Bosons with attraction between neighbours on the rhombic chain at filling 1

Each site of the infinite rhombic chain (each hub A is linked to the next through two B sites in parallel) holds any number of bosons, n = b†b. An A site (1/3 of all) has 4 neighbours, and a B site has 2 neighbours.
H = −Σ_⟨ij⟩ K_ij − 0.2 Σ_⟨ij⟩ n_i n_j + Σ u_i, with K_ij = b_i†b_j + h.c. and u = (3/2)n(n − 1).
Bound e, the lowest energy per site at mean density ⟨n⟩ = 1.

Bounds and percentage ranges are rounded outwards (lower ends down, upper ends up). Gaps and other percentages come from the printed numbers.

Anderson's bound writes H as a sum of overlapping cluster Hamiltonians h, each at least its lowest level. A chemical potential handles the density: replacing u by v = u + 0.8n shifts e by 0.8. Each h conserves N = Σ n, so small N can be diagonalized (levels at or near the minimum are rounded down, to certified floors). For the tail of large N, h is bounded by a sum of one-site floors, since ±K_ij ≤ n_i + n_j, and 2n_i n_j ≤ n_i² + n_j².
A bond, from A to B, has h = −K₁₂ − 0.2n₁n₂ + ¼v₁ + ½v₂. On |0, 2⟩, |1, 1⟩, |2, 0⟩ it is [2.3, −√2, 0; −√2, 0.4, −√2; 0, −√2, 1.15]. For N = 0…5 the lowest levels are 0, −0.705, −1.0855, −1.077, −0.676, 0.12. For whole n the floor is 0.275n² − 1.175n ≥ n − 4.3 on A and 0.65n² − 1.35n ≥ n − 2.1 on B, so h ≥ N − 6.4, which is at least −0.4 from N = 6 on. So e ≥ −0.8 + 4/3 × (−1.0855) ≥ −2.248.

Trial states bound e from above. The best Gutzwiller product of one-site states that was found has probabilities P(0), P(1), … ≈ 0.177, 0.473, 0.284, 0.060, 0.006, <0.001, … with |⟨b⟩| = 1.07 on A, and 0.306, 0.526, 0.154, 0.014, <0.001, … with |⟨b⟩| = 0.89 on B. From its unrounded amplitudes, on-site energy 0.8985, neighbours' interaction −0.2913 and hopping −2.545 give e ≤ −1.937. Products of clusters of 2 and 1 sites, holding 1/4 of the bonds, give −1.945. Matrix-product states of bond dimension 2, 4, 8 and 12 give −1.986, −1.999, −2.001 and −2.001.

In the table, a cluster's bonds first have equal weights within a class, each with its share of its ends. Then each u, n, K_ij and n_i n_j gets its own weight. The chemical potential is optimized for every entry. Sectors up to the listed N (lower for a row's smaller clusters) are certified one by one, on symmetric states, which hold the lowest level by Perron–Frobenius. A star is all the bonds at one site. A double star is a bond and every bond that touches it. 'With all neighbours' adds every adjacent site, and all bonds among them. An asterisk means that the tail's floor is reached, so a higher N could do better. Gaps from the reweighted bounds to −2.001 are relative to T = 2.56, the size of the hopping energy in the matrix-product state.
clusters | sites | N ≤ | states in the largest sector | e ≥ (equal) | e ≥ (reweighted) | gap | seconds
bonds | 2 | 24 | 25 | −2.247 | −2.247 | 9.6% | 0.1
4-rings | 4 | 12 | 140 | −2.090 | −2.090 | 3.5% | 0.1
stars | 5, 3 | 32 | 3396 | −2.093 | −2.071* | 2.7% | 2
double stars | 6 | 18 | 7786 | −2.062 | −2.052* | 2.0% | 3
bonds with all neighbours | 6 | 18 | 10516 | −2.059 | −2.052 | 2.0% | 3

Once averaged over the lattice's symmetries, a state has the same ⟨n⟩, ⟨u⟩ and ⟨K⟩ throughout each class, and reweighting exploits that. The optimum of the equally weighted bonds with all neighbours has these uncertified averages:
part | averages | its best share of the class's u or K
α: 1 A site of degree 4 | ⟨n⟩ = 1.25, ⟨u⟩ = 1.37 | 0.98
β: 2 B sites of degree 2 | ⟨n⟩ = 0.88, ⟨u⟩ = 0.51 | 0.70
γ: 2 B sites of degree 1 | ⟨n⟩ = 0.87, ⟨u⟩ = 0.47 | 0.30
δ: 1 A site of degree 2 | ⟨n⟩ = 1.25, ⟨u⟩ = 1.31 | 0.02
2 bonds α–β | ⟨K⟩ = 1.92 | 0.60
2 bonds α–γ | ⟨K⟩ = 1.94 | 0.31
2 bonds β–δ | ⟨K⟩ = 1.95 | 0.09
After reweighting, ⟨u⟩ = 1.36 on A sites, ⟨u⟩ = 0.51 on B sites and ⟨K⟩ = 1.94 on bonds. Leaving the weights of n, of u or of the bonds unoptimized gives −2.052, −2.056 or −2.057. With all weights free, also making equivalent sites agree on every P(n) up to n = 4 adds nothing visible. Thus −2.052 ≤ e ≤ −2.001, and the Gutzwiller bound is too high by 2.5% to 4.5% of T.

With the hopping scaled by s, using reweighted stars:
s | e ≥ | Gutzwiller e ≤ | its largest |⟨b⟩|
1/4 | −0.411 | −0.310 | 0.72
1/2 | −0.853 (limited by the tail) | −0.744 | 0.97
3/4 | −1.437 (limited by the tail) | −1.316 | 1.04
5/4 | −2.728 (limited by the tail) | −2.584 | 1.10
3/2 | −3.399 (limited by the tail) | −3.245 | 1.11
2 | −4.763 (limited by the tail) | −4.593 | 1.14
As e is concave in s, the true hopping energy at s = 1 is at least (−4.763 + 2.001)/1 = −2.762 and at most (−2.001 + 0.853)/0.5 = −2.296.